Ground-state bootstrap of a loop of three Josephson junctions

Superconducting islands 1 and 2 and the ground, 0, are joined by the junctions 1–0 (area 0.75), 1–2 and 2–0. A junction of the default area, 1, has capacitance C and Josephson energy 10, in units of e²/2C. A further capacitance C joins each of 1–0 and 2–0. H = 4nᵀc⁻¹n + V, where c is the capacitance matrix in units of C, nⱼ = −i ∂/∂φⱼ counts Cooper pairs, with no cut-off, and
  V = −7.5 cos φ₁ − 10 cos φ₂ − 10 cos(φ₁ − φ₂).
Bound the ground energy E₀ on both sides.

Bounds, including derived ones, are rounded outwards (lower ones down, upper ones up). Gaps and growth factors come from the printed numbers.

Here c = [2.75, −1; −1, 3], so the charging energy is (48n₁² + 32n₁n₂ + 44n₂²)/29. The ground state is invariant under (φ₁, φ₂) → (−φ₁, −φ₂). For an angle θ, write i[H, θ] = 2κm with [θ, m] = i, and V′ = i[m, V]. The stationarity of m sin tθ is the recursion 2κt⟨m cos tθ m⟩ = ⟨V′ sin tθ⟩ − ½κt³⟨cos tθ⟩. For instance, at t = 1:
  θ = φ₁: κ = 48/29, m = (3n₁ + n₂)/3, V′ = (45 sin φ₁ + 20 sin φ₂ + 40 sin(φ₁ − φ₂))/6
    ⟨m cos θ m⟩ = (1305 − 288⟨cos φ₁⟩ + 1160⟨cos φ₂⟩ − 1305⟨cos 2φ₁⟩ − 580⟨cos(φ₁ + φ₂)⟩ + 580⟨cos(φ₁ − φ₂)⟩ − 1160⟨cos(2φ₁ − φ₂)⟩)/1152
  θ = φ₁ − φ₂: κ = 60/29, m = (8n₁ − 7n₂)/15, V′ = (12 sin φ₁ − 14 sin φ₂ + 30 sin(φ₁ − φ₂))/3
    ⟨m cos θ m⟩ = (435 + 203⟨cos φ₁⟩ + 174⟨cos φ₂⟩ − 90⟨cos(φ₁ − φ₂)⟩ − 174⟨cos(2φ₁ − φ₂)⟩ − 203⟨cos(φ₁ − 2φ₂)⟩ − 435⟨cos(2φ₁ − 2φ₂)⟩)/360
  θ = φ₂: κ = 44/29, m = (4n₁ + 11n₂)/11, V′ = (30 sin φ₁ + 110 sin φ₂ − 70 sin(φ₁ − φ₂))/11
    ⟨m cos θ m⟩ = (1595 + 1015⟨cos φ₁⟩ − 242⟨cos φ₂⟩ − 435⟨cos(φ₁ + φ₂)⟩ + 435⟨cos(φ₁ − φ₂)⟩ − 1595⟨cos 2φ₂⟩ − 1015⟨cos(φ₁ − 2φ₂)⟩)/968

For a real periodic F, H is the local energy ε = (H exp F)/exp F plus a positive form in the operators ∂ⱼ − ∂ⱼF. Take
  F = 1.2 cos φ₁ + 1.5 cos φ₂ + 1.1 cos(φ₁ − φ₂)
  ∂₁F = −1.2 sin φ₁ − 1.1 sin(φ₁ − φ₂)
  ∂₂F = −1.5 sin φ₂ + 1.1 sin(φ₁ − φ₂)
  ε = (−6018 − 10305 cos φ₁ − 13312 cos φ₂ + 1728 cos 2φ₁ + 1440 cos(φ₁ + φ₂) − 12640 cos(φ₁ − φ₂) + 2475 cos 2φ₂ + 2112 cos(2φ₁ − φ₂) + 2310 cos(φ₁ − 2φ₂) + 1815 cos(2φ₁ − 2φ₂))/1450
A sum of squares proves ε ≥ −21.19, so E₀ ≥ −21.19. With more harmonics,
  F = 1.37 cos φ₁ + 1.75 cos φ₂ + 1.7 cos(φ₁ − φ₂) − 0.03 cos 2φ₂ − 0.15 cos(2φ₁ − φ₂) − 0.15 cos(φ₁ − 2φ₂)
  ε = (−1014674 − 1061140 cos φ₁ − 1302340 cos φ₂ + 240978 cos 2φ₁ + 194380 cos(φ₁ + φ₂) − 955100 cos(φ₁ − φ₂) + 326915 cos 2φ₂ − 540 cos(2φ₁ + φ₂) + 243640 cos(2φ₁ − φ₂) − 6576 cos(φ₁ + 2φ₂) + 303076 cos(φ₁ − 2φ₂) − 23100 cos 3φ₂ − 82200 cos(3φ₁ − φ₂) + 401310 cos(2φ₁ − 2φ₂) − 108780 cos(φ₁ − 3φ₂) + 396 cos 4φ₂ − 117300 cos(3φ₁ − 2φ₂) − 111660 cos(2φ₁ − 3φ₂) + 3240 cos(φ₁ − 4φ₂) + 9675 cos(4φ₁ − 2φ₂) + 11700 cos(3φ₁ − 3φ₂) + 9000 cos(2φ₁ − 4φ₂))/145000
Now ε ≥ −21.03, so E₀ ≥ −21.03.

At level L, an operator O combines products of up to L of V's exponentials, and of up to L − 1 with one nⱼ. Every state has ⟨O†O⟩ ≥ 0, and the ground state is stationary and has ⟨O†[H, O]⟩ ≥ 0 too. The least and greatest ⟨H⟩ that they allow bound E₀, by exactly checked semidefinite duals. The gap is from the lower bound to the best trial energy, relative to the zero-point energy, E₀ − min V ≈ 6.68.

L | operators | lower, from ⟨O†O⟩ alone | lower | upper | gap | seconds
1 | 9 | −21.18 | −21.14 | none | 0.047 | 0.07
2 | 33 | −20.8304 | −20.8245 | −20.07 | 1.9×10⁻⁴ | 0.4
3 | 75 | −20.82361 | −20.823228 | −20.8158 | 2.5×10⁻⁶ | 4

Trial states give E₀ ≤ −20.11 (a product state) and E₀ ≤ −20.823211 (all |nⱼ| ≤ 15). With constraints left out at level 2:

restriction | lower | distance from the best trial energy grows by
only multiples of one term's angle | −20.8251 | ×1.5
⟨O†[H, O]⟩ ≥ 0 only at level 1, stationarity kept | −20.8301 | ×5.3
no product of two exponentials | −20.834 | ×8.4
no new operator uses φ₁ − φ₂ | −20.8258 | ×2.0
no new operator uses φ₂ | −20.8264 | ×2.5

The constraints bound other means too. The last two columns are uncertified.

mean of | certified at level 2, with ⟨H⟩ ≤ the trial energy | an optimum of ⟨O†O⟩ ≥ 0 at level 1 | product state
cos φ₁ | [0.87179, 0.87199] | 0.87 | 0.89
cos(φ₁ − φ₂) | [0.86554, 0.86574] | 0.87 | 0.80
cos φ₂ | [0.88496, 0.88512] | 0.89 | 0.90
n₁² | [1.1341, 1.1357] | 1.01 | 1.05
n₁n₂ | [−0.53439, −0.53340] | −0.48 | 0 within 10⁻⁴
n₂² | [1.2736, 1.2749] | 1.14 | 1.18

O = −0.9 sin φ₁ − sin φ₂ − 0.1 sin(φ₁ − φ₂) has zero mean, ⟨O[H, O]⟩ ≤ 3.074 and ⟨O²⟩ ≥ 0.526, so E₁ − E₀ ≤ 5.845 (diagonalization gives 5.703). With a flux phase of π/2 on junction 1–2 instead, level 2 and a trial state put E₀ in [−17.69395, −17.69299], higher by at least 3.12. With a flux phase of π on junction 1–2 instead, level 2 and a trial state put E₀ in [−9.897, −9.878], higher by at least 10.9. The harmonic approximation min V + ½Σω, with min V ≈ −27.5 and ω ≈ 6.10, 7.71, gives −20.595, which is provably too high.